An electron in a nanocrystal of cubic symmetry with 36 facets

In nm, the crystal is cut out by x + y ≤ 5 and 3x + y + z ≤ 14, with their images under every permutation and sign change of x, y and z. Bound the lowest eigenvalue λ of the continuum −∇² with hard walls, and the confinement energy 38.1λ/m meV for an effective mass of m = 0.067 electron masses.

Bounds are rounded outwards (lower ones down, upper ones up). Gaps, percentages and energies in meV come from the printed bounds.

facet | copies | corners | area | distance from (0, 0, 0) | copies×area/distance
x + y = 5 | 12 | (4, 1, −1), (5/2, 5/2, −5/2), (1, 4, −1), (1/2, 9/2, 0), (1, 4, 1), (5/2, 5/2, 5/2), (4, 1, 1), (9/2, 1/2, 0) | 23√2/2 | 5√2/2 | 276/5
3x + y + z = 14 | 24 | (14/3, 0, 0), (9/2, 1/2, 0), (4, 1, 1), (9/2, 0, 1/2) | √11/6 | 14√11/11 | 22/7

The volume is 230 + 56/3 = 746/3, and a ball of that volume has a lower level (Faber–Krahn), so λ ≥ 0.6485. A trial state that is constant on scaled copies of the surface gives λ ≤ π²Σ(area/distance)/(3×volume) ≈ π²×58.343/(3×248.67), at most 0.7719.

The section at height z or −z has the area S = 148/3 − 4z/3 − 2z²/3 for 0 ≤ z ≤ 1/2, 48 + 4z − 6z² for 1/2 ≤ z ≤ 1, 50 − 4z² for 1 ≤ z ≤ 5/2, 100 − 40z + 4z² for 5/2 ≤ z ≤ 4, 68 − 24z + 2z² for 4 ≤ z ≤ 9/2 and 392 − 168z + 18z² for 9/2 ≤ z ≤ 14/3. By Faber–Krahn in the plane it costs at least V = (2.4048255…)²π/S, so the lowest level of −f″ + Vf is a lower bound. With each slab's least V, integrate −f″ + Vf = 0.59f downwards from f(14/3) = 0:

down to z | largest S | V ≥ | −f′/f
4.5 | 0.5000 | 36.3 | 7.86
4.25 | 2.125 | 8.54 | 3.55
4 | 4.000 | 4.54 | 2.45
3.75 | 6.250 | 2.90 | 1.89
3.5 | 9.000 | 2.01 | 1.53
3.25 | 12.25 | 1.48 | 1.27
3 | 16.00 | 1.13 | 1.07
2.75 | 20.25 | 0.897 | 0.905
2.5 | 25.00 | 0.726 | 0.766
2.25 | 29.75 | 0.610 | 0.647
2 | 34.00 | 0.534 | 0.545
1.75 | 37.75 | 0.481 | 0.456
1.5 | 41.00 | 0.443 | 0.376
1.25 | 43.75 | 0.415 | 0.303
1 | 46.00 | 0.394 | 0.236
0.75 | 47.63 | 0.381 | 0.173
0.5 | 48.50 | 0.374 | 0.114
0.25 | 48.96 | 0.371 | 0.057
0 | 49.33 | 0.368 | 0.0017

With no node and f still growing at the middle, λ ≥ 0.59. Among states even under x → −x, y → −y and z → −z, Liu's Crouzeix–Raviart bound (11721 faces) puts the first two levels above 0.648 and 1.88. Given the second, Lehmann–Goerisch turns each Ritz upper bound into a lower one, here with polynomials on 120 tetrahedra:

degree | functions | lower | upper | gap/upper | time
2 | 169 | 0.6764 | 0.6860 | 1.4% | 30 ms
3 | 558 | 0.67973 | 0.68011 | 0.056% | 80 ms
4 | 1310 | 0.679861 | 0.679933 | 0.011% | 0.2 s
6 | 4383 | 0.679890 | 0.679901 | 0.0016% | 1.1 s

With 0.679890 ≤ λ ≤ 0.679901, the energy is 386.624 to 386.631 meV, of which Faber–Krahn proves 95% and the slices 87%. The lowest level that is odd under x → −x lies in [1.38402, 1.38430], by the same method, so it is 400.40 to 400.57 meV higher.